Proving the ground-state spin of a linear bridge between formally e_g¹ and e_g² ions as the hopping varies

The cluster has five orbitals and five electrons, with model parameters in eV:
- ions A and B: orbitals z² and x²−y² at ε = −2, with x²−y² raised by 1; U = 3, J = 0.5
- ligand L: orbital z at ε = −3; U = 3
Each atom has Σ εᵢnᵢ + U Σ nᵢ↑nᵢ↓, plus Kanamori's (U − 5J/2)nᵢnⱼ − 2J Sᵢ·Sⱼ + J(c†ᵢ↑c†ᵢ↓cⱼ↓cⱼ↑ + h.c.) for each pair of its orbitals. The hopping −t Σσ (c†ᵢσ cⱼσ + h.c.) has t = 1 for A(z²)–L(z) and B(z²)–L(z).

Let H(λ) be this Hamiltonian with every hopping multiplied by λ. E(S) is the finite model's lowest energy with five electrons and total spin S. Which spin is lowest at each point of 0.4 ≤ λ ≤ 1?

Lower bounds are rounded down (after a tiny safety margin that can shift even round values), intervals where the spin is proved are rounded inwards, and those that contain a crossing outwards. Percentages come from the printed intervals.

Values on a grid prove nothing in between, but each E is a minimum of functions linear in λ, and so is concave. It therefore lies above the chord through any two lower bounds, between their points, and below the straight line ⟨H(λ)⟩ of any one trial state, whose slope is that state's hopping energy per unit λ. The lower bounds below come from verified Cholesky factorizations (the numbers of multiplets are 75 for S = 1/2 and 24 for S = 3/2; 0.06 s in all), and the lines from the lowest state at each point, rounded upwards.

λ | E(1/2) ≥ | line above E(1/2) | E(3/2) ≥ | line above E(3/2) | other spins ≥
0.4 | −6.7231 | −6.2898 − 1.0829λ | −6.6937 | −6.356 − 0.8438λ | −6.0001
0.6 | −6.9822 | −6.0904 − 1.4861λ | −6.9068 | −5.6644 − 2.0703λ | −6.0001
0.75 | −7.2225 | −5.9414 − 1.708λ | −7.2256 | −5.5936 − 2.1758λ | −6.0001
1 | −7.6844 | −5.7154 − 1.9689λ | −7.7869 | −5.4794 − 2.3073λ | −6.0001

The lines above E(3/2) from λ = 0.75 and 1 meet at λ ≈ 0.86844, at a height of −7.4832. The nearest rival chord, under E(1/2), is at −7.4413 there and clears both ends too, so S = 3/2 on that whole interval. Between λ = 0.6 and 0.4, the chord under E(3/2) minus the line −6.0904 − 1.4861λ above E(1/2) goes from 0.07526 to −0.00886, which gives S = 1/2 from 0.6 down to 0.422. Between λ = 0.75 and 0.6, the chord under E(1/2) minus the line −5.5936 − 2.1758λ above E(3/2) goes from 0.00295 to −0.08312, which gives S = 3/2 from 0.75 down to 0.745. The points were chosen one at a time, each near the middle of a long stretch that was still open. Using every interval's chords and the lines from its two ends, they decide this much:

point added | proved | share of the range left open
0.4 and 1 | S = 1/2 on (0.4, 0.439); S = 3/2 on (0.855, 1) | 69%
0.6 | S = 1/2 on (0.4, 0.705); S = 3/2 on (0.815, 1) | 18%
0.75 | S = 1/2 on (0.4, 0.742); S = 3/2 on (0.745, 1) | 0.50%

The doublet and the quartet cross somewhere in 0.742 ≤ λ ≤ 0.745. At λ = 0.75 their lines' slopes are −1.708 and −2.1758, so raising λ favours the quartet.